How much do the electrons of Ge⁶⁺ repel?

Ge⁶⁺ (iron-like germanium) has 26 electrons and a fixed nucleus, with H = Σᵢ(−½∇ᵢ² − 32/rᵢ) + W (continuum, nonrelativistic, atomic units), where W sums 1/rᵢⱼ over 325 pairs. Bound ⟨W⟩ and ⟨Σ1/rᵢ⟩ in an exact ground state, of energy E.

Bounds are rounded outwards (lower ones down, upper ones up). The gap and percentages come from the printed numbers.

The Hartree–Fock determinant [Ar] 3d⁸ ³F gives E ≤ −2064.2. So for any number t, a lower bound L on H + tW gives, in the ground state, t⟨W⟩ ≥ L − E ≥ L + 2064.2. Smearing the 26 electrons to Gaussians of width s lowers their repulsion, and their difference from a screening charge (charges q shaped like exp(−r²/a²)) has a positive Coulomb energy. Dropping that square gives Onsager's inequality W ≥ Σᵢu(rᵢ) − D, with u(r) = maxₛ[Σq erf(r/√(a² + s²))/r − 1/(√(2π)s)] and D = ΣΣqq′/√(π(a² + a′²)). That leaves independent electrons, whose lowest levels we add up. At t = 0, (q, a) = (1.7, 0.048), (5.9, 0.14), (9.3, 0.39), (9.1, 0.68) gives D ≤ 766.25 (the unrounded sum of self-energies near 24.0, 99.2, 88.5, 48.6 and cross terms near 76.5, 45.4, 25.6, 149, 87.3, 122). At a few radii, with one term for each Gaussian and the smeared electron's self-energy last, adding the terms as rounded:

r | best s | u(r) | screened charge 32 − ru
0.02 | 0.033 | 32 + 46 + 27 + 15 − 12 = 108 | 29.8
0.05 | 0.040 | 25.2 + 44.0 + 26.6 + 15.0 − 10.0 = 100.8 | 27.0
0.1 | 0.057 | 16.0 + 38.4 + 26.1 + 14.9 − 7.0 = 88.4 | 23.2
0.2 | 0.091 | 8.4 + 26.8 + 24.2 + 14.6 − 4.4 = 69.6 | 18.1
0.5 | 0.19 | 3.40 + 11.77 + 16.68 + 12.44 − 2.10 = 42.19 | 10.9
1 | 0.39 | 1.70 + 5.90 + 9.20 + 8.45 − 1.02 = 24.23 | 7.8

Lower bounds on the filled levels of −½∇² − 32/r + u are 1s² −410.74, 2s² −56.10, 2p⁶ −51.13, 3s² −11.02, 3p⁶ −9.24, 3d⁸ −6.00, so E ≥ −1365.94 − 766.25 ≥ −2132.2. That gap, 68.0 or 3.3% of the upper bound's size, gets divided by t, so t can't be small, while a large t distorts the atom.

The ground state's kinetic energy is |E| (virial theorem), so rescaling it gives the sharper 2|E| − t⟨W⟩ ≤ 2√(|E||L|). As |E| − √(|E||L|) grows with |E| here, 2064.2 may stand for |E|. The table shows both versions.

t | L | ⟨W⟩, plain | ⟨W⟩, rescaled
−1 | −2958.3 | ≤ 895 | ≤ 814
−0.95 | −2910.2 | ≤ 891 | ≤ 815
−0.7 | −2679.2 | ≤ 879 | ≤ 822
−0.5 | −2507.6 | ≤ 887 | ≤ 844
−0.3 | −2347.9 | ≤ 946 | ≤ 916
−0.15 | −2236.4 | ≤ 1148 | ≤ 1126
0.1 | −2067.2 | ≥ −30 | ≥ −30
0.2 | −2005.8 | ≥ 292 | ≥ 294
0.3 | −1949.2 | ≥ 383 | ≥ 388
0.5 | −1854.4 | ≥ 419 | ≥ 430
0.7 | −1778.5 | ≥ 408 | ≥ 423
1 | −1686.0 | ≥ 378 | ≥ 397

At t = −1, the repulsion is gone, and L = −32²(2/2 + 8/8 + 16/18). Hence ⟨W⟩ ≤ 2(2064.2 − √(2064.2 × 2958.3))/(−1) ≤ 814.

At t = 0.5, with u and D multiplied by 1.5, (q, a) = (2.2, 0.054), (6.5, 0.17), (8.8, 0.54), (5.1, 1.6) gives 1.5D ≤ 756.71 (the unrounded sum of self-energies near 53.6, 149, 85.8, 9.73 and cross terms near 136, 60.4, 11.9, 171, 34.9, 45.0) and, per electron, the lower bounds 1s² −385.74, 2s² −42.48, 2p⁶ −36.09, 3s² −4.40, 3p⁶ −2.63, 8 at the edge of the continuum −0.01, so H + tW ≥ −1097.64 − 756.71 ≥ −1854.4. Hence ⟨W⟩ ≥ 2(2064.2 − √(2064.2 × 1854.4))/0.5 ≥ 430.

So 430 ≤ ⟨W⟩ ≤ 814, around the determinant's 711. The width is 54% of that value and 5.6 times the energy gap, and rescaling removed 17% of the plain interval. The virial theorem also gives 32⟨Σ1/rᵢ⟩ = ⟨W⟩ + 2|E|, so ⟨Σ1/rᵢ⟩ is between (430 + 4128.4)/32 ≥ 142 and (814 + 4264.4)/32 ≤ 159. The determinant has 2 × 31.5 + 2 × 6.9 + 6 × 6.9 + 2 × 2.3 + 6 × 2.2 + 8 × 1.9 ≈ 151, subshell by subshell. The ratio of repulsion to nuclear attraction, ⟨W⟩/(⟨W⟩ + 2|E|), lies between 0.091 and 0.165.